Choosing moments to bound the energy of a C₁₂H₁₂ hydrocarbon with one hexagon in the Pariser–Parr–Pople model

The molecule is C₁₂H₁₂, with the SMILES C=CC1=CC(=C)C(C=C)=CC1=C. Its 12 carbons, numbered in that order, have one π orbital each, and the 12 bonds are 1–2–3–4–5–6, 7–8–9, 10–11–12, 3–11, 5–7 and 7–10. The Hamiltonian is H = −t Σ hᵢⱼ + U Σ nᵢ↑nᵢ↓ + Σ Vᵢⱼ(nᵢ − 1)(nⱼ − 1), where hᵢⱼ = Σσ (c†ᵢσ cⱼσ + h.c.) hops along a bond. Here t = 2.4 eV and U = 11.26 eV. The geometry is idealized as flat, with bonds of 1.4 Å, regular rings, radial bonds from the rings and 120° angles in the chains; 1–2–3–11 and 5–7–8–9 are trans. The last sum has each pair of atoms once. At r Å apart, Vᵢⱼ is Ohno's form U/√(1 + (Ur/14.4)²) rounded to 0.01 eV, which at the shortest distances gives 7.59 eV at 1.40 Å, 5.25 eV at 2.425 Å and 4.68 eV at 2.80 Å.

E₀ is the lowest energy of this finite lattice model with 12 π electrons. Which of 10 families of constraints raise a lower bound on it most?

Bounds are rounded outwards (lower ones down, upper ones up), and in the table of candidates, shares between 1.5% and 2% are rounded down. Unless stated otherwise, gaps and percentages come from the printed numbers.

The Hückel levels are ±5.602, ±4.175, ±3.297, ±2.639, ±1.427 and ±0.658 eV, so 12 free electrons close a shell below a gap of 1.316 eV, at a total of −35.60 eV. With the interaction, the best determinant found, which breaks spin symmetry with |n↑ − n↓| up to 0.66, gives E₀ ≤ −23.516 eV, and a Lanczos vector of spin 0 over 853,776 determinants gives E₀ ≤ −25.295 eV. Their difference, 1.779 eV, serves as the correlation energy.

A ground state makes the matrix ⟨A†B⟩ positive semidefinite for A, B in any list of operators, and has ⟨A†(Σnᵢ − 12)⟩ = 0, so the least ⟨H⟩ under these conditions is a lower bound. The first list has 1, cᵢσ, nᵢ, nᵢ↑nᵢ↓, cᵢ↑cᵢ↓, the spins Sᵢ and their adjoints. Averaging over spin rotations, particle–hole conjugation and the symmetry (1↔9, 2↔8, 3↔7, 4↔10, 5↔11, 6↔12) leaves 171 unknown moments, and the bound is −35.597 eV, which up to rounding is no better than dropping the interaction. No state has the optimal moments found. They make atom 2 empty, single and double with probabilities p₀ = 0.000, p₁ = 1.000 and p₂ = 0.000, for which Cauchy–Schwarz limits √(⟨h₁₂⟩² + ⟨h₂₃⟩²) to √(8p₁)(√p₀ + √p₂) = 0.00, yet they have √(1.787² + 0.865²) = 1.99.

At atom 3 the equations of motion are
  [c₃↑, H] = −2.4c₂↑ − 2.4c₄↑ − 2.4c₁₁↑ + 11.26n₃↓c₃↑ + φc₃↑,
  [n₃↓c₃↑, H] = 11.26n₃↓c₃↑ + φn₃↓c₃↑ − 2.4(n₃↓c₂↑ − S⁻₃c₂↓ + c†₂↓c₃↑c₃↓) − 2.4(n₃↓c₄↑ − S⁻₃c₄↓ + c†₄↓c₃↑c₃↓) − 2.4(n₃↓c₁₁↑ − S⁻₃c₁₁↓ + c†₁₁↓c₃↑c₃↓),
where φ = 7.59(n₂ − 1) + 7.59(n₄ − 1) + 7.59(n₁₁ − 1) + 5.25(n₁ − 1) + … is the potential of the other atoms.
They suggest some of these 10 candidates, each taken together with adjoints, spin-rotated images and i ↔ j:
- Hubbard operators: nᵢ↓cᵢ↑ on the 12 atoms
- bond hops: c†ᵢσ cⱼσ′ on the 12 bonds
- spin-dressed electrons: Sᶻᵢcⱼ↑ + S⁻ᵢcⱼ↓ on the 12 bonds
- charge-dressed electrons: nᵢcⱼ↑ on the 12 bonds
- spin-3/2 operators: S⁺ᵢcⱼ↓ on the 12 bonds
- electron triples: cᵢ↑cᵢ↓cⱼ↑ on the 12 bonds
- distant spin dressings: Sᶻᵢcₖ↑ + S⁻ᵢcₖ↓ on the 16 pairs i, k two bonds apart
- distant charge dressings: nᵢcₖ↑ on the 16 pairs i, k two bonds apart
- two-site density matrices: ρ ⪰ 0 on the 12 bonds
- three-site density matrices: ρ ⪰ 0 on the 16 connected triples

Each round tries every candidate left. The table gives the share of the remaining gap that it closes, and the best is kept. A row ends when its family is kept. We stop after six rounds. Figures for sets whose bounds aren't printed use unrounded values.

candidate | round 1 | round 2 | round 3 | round 4 | round 5 | round 6
Hubbard operators | 53% | 13% | 13% | 11% | 21%
bond hops | 81%
spin-dressed electrons | 0% | 18%
charge-dressed electrons | 46% | 7% | 11% | 13%
spin-3/2 operators | 0% | 1% | 0.3% | 0% | 0% | 0%
electron triples | 0% | 6% | 0.4% | 1% | 1.6% | 0.2%
distant spin dressings | 0% | 1.7% | 1% | 7% | 11% | 12%
distant charge dressings | 0% | 0.1% | 3% | 7% | 7% | 16%
two-site density matrices | 27% | 4% | 18% | 0% | 0% | 0%
three-site density matrices | 56% | 14% | 36%

round | added | moments | largest block | seconds for the kept set | E₀ ≥ | gap/correlation energy
1 | bond hops | 367 | 13 | 0.3 | −27.276 | 111%
2 | spin-dressed electrons | 489 | 18 | 0.3 | −26.919 | 91%
3 | three-site density matrices | 721 | 18 | 0.9 | −26.330 | 58%
4 | charge-dressed electrons | 921 | 30 | 2.1 | −26.191 | 50%
5 | Hubbard operators | 1038 | 36 | 1.9 | −26.003 | 40%
6 | distant charge dressings | 1546 | 52 | 4.2 | −25.887 | 33%

The spin-dressed electrons work together with the bond hops: they raise the bound by under 0.001 eV in round 1, but by 0.357 eV in round 2. Once the bond hops are in, the gain from three-site density matrices falls from 5.751 eV to 0.277 eV. Leaving one family out of the final set multiplies its gap by 1.56 (bond hops), 1.61 (spin-dressed electrons), 1.26 (three-site density matrices), 1.44 (charge-dressed electrons), 1.40 (Hubbard operators) and 1.20 (distant charge dressings).

Here are some uncertified moments of the optima found, beside the symmetry-averaged trial state's. Some spin correlations are left out.

moment | round 1 | round 2 | round 6 | trial state
⟨n₁↑n₁↓⟩ | 0.147 | 0.148 | 0.154 | 0.158
⟨n₂↑n₂↓⟩ | 0.178 | 0.182 | 0.181 | 0.182
⟨n₃↑n₃↓⟩ | 0.189 | 0.199 | 0.198 | 0.199
⟨n₄↑n₄↓⟩ | 0.170 | 0.178 | 0.177 | 0.183
⟨n₅↑n₅↓⟩ | 0.192 | 0.204 | 0.201 | 0.202
⟨h₁₂⟩ | 1.627 | 1.644 | 1.678 | 1.720
⟨h₂₃⟩ | 0.899 | 0.870 | 0.793 | 0.736
⟨h₃₄⟩ | 1.347 | 1.361 | 1.372 | 1.434
⟨h₃,₁₁⟩ | 0.960 | 0.898 | 0.841 | 0.777
⟨h₄₅⟩ | 1.056 | 1.004 | 0.947 | 0.879
⟨S₁·S₂⟩ | – | −0.393 | −0.422 | −0.434
⟨S₂·S₃⟩ | – | −0.100 | −0.105 | −0.085
⟨S₃·S₄⟩ | – | −0.251 | −0.287 | −0.301
⟨S₃·S₁₁⟩ | – | −0.095 | −0.108 | −0.091

The mean occupations per one-electron orbital, each rounded on its own, are:

level | round 1 | round 2 | round 6 | trial state
−5.602 | 1.994 | 1.980 | 1.978 | 1.978
−4.175 | 1.969 | 1.973 | 1.966 | 1.954
−3.297 | 1.994 | 1.968 | 1.950 | 1.946
−2.639 | 1.975 | 1.950 | 1.931 | 1.926
−1.427 | 1.958 | 1.937 | 1.874 | 1.890
−0.658 | 1.953 | 1.914 | 1.615 | 1.693
0.658 | 0.047 | 0.086 | 0.385 | 0.307
1.427 | 0.042 | 0.063 | 0.126 | 0.110
2.639 | 0.025 | 0.050 | 0.069 | 0.074
3.297 | 0.006 | 0.033 | 0.050 | 0.054
4.175 | 0.031 | 0.027 | 0.034 | 0.046
5.602 | 0.006 | 0.020 | 0.022 | 0.022

With the multipliers checked in interval arithmetic, the families kept give −25.887 ≤ E₀ ≤ −25.295 eV. For the plain Hubbard model on the same graph, in units of t, here is the bracket with the first list and Hubbard operators, and the share of it that one more family closes.

model | Hubbard, U = 1t | Hubbard, U = 2t | Hubbard, U = 4t
E₀ ≤ | −12.102 | −9.893 | −6.810
E₀ ≥ | −12.291 | −10.429 | −7.864
bond hops | 0% | 0.3% | 3%
spin-dressed electrons | 54% | 56% | 55%
charge-dressed electrons | 22% | 20% | 19%
spin-3/2 operators | 0% | 0% | 0%
electron triples | 0% | 0% | 0%
distant spin dressings | 43% | 38% | 30%
distant charge dressings | 16% | 9% | 4%
two-site density matrices | 0% | 0% | 0%
three-site density matrices | 9% | 16% | 25%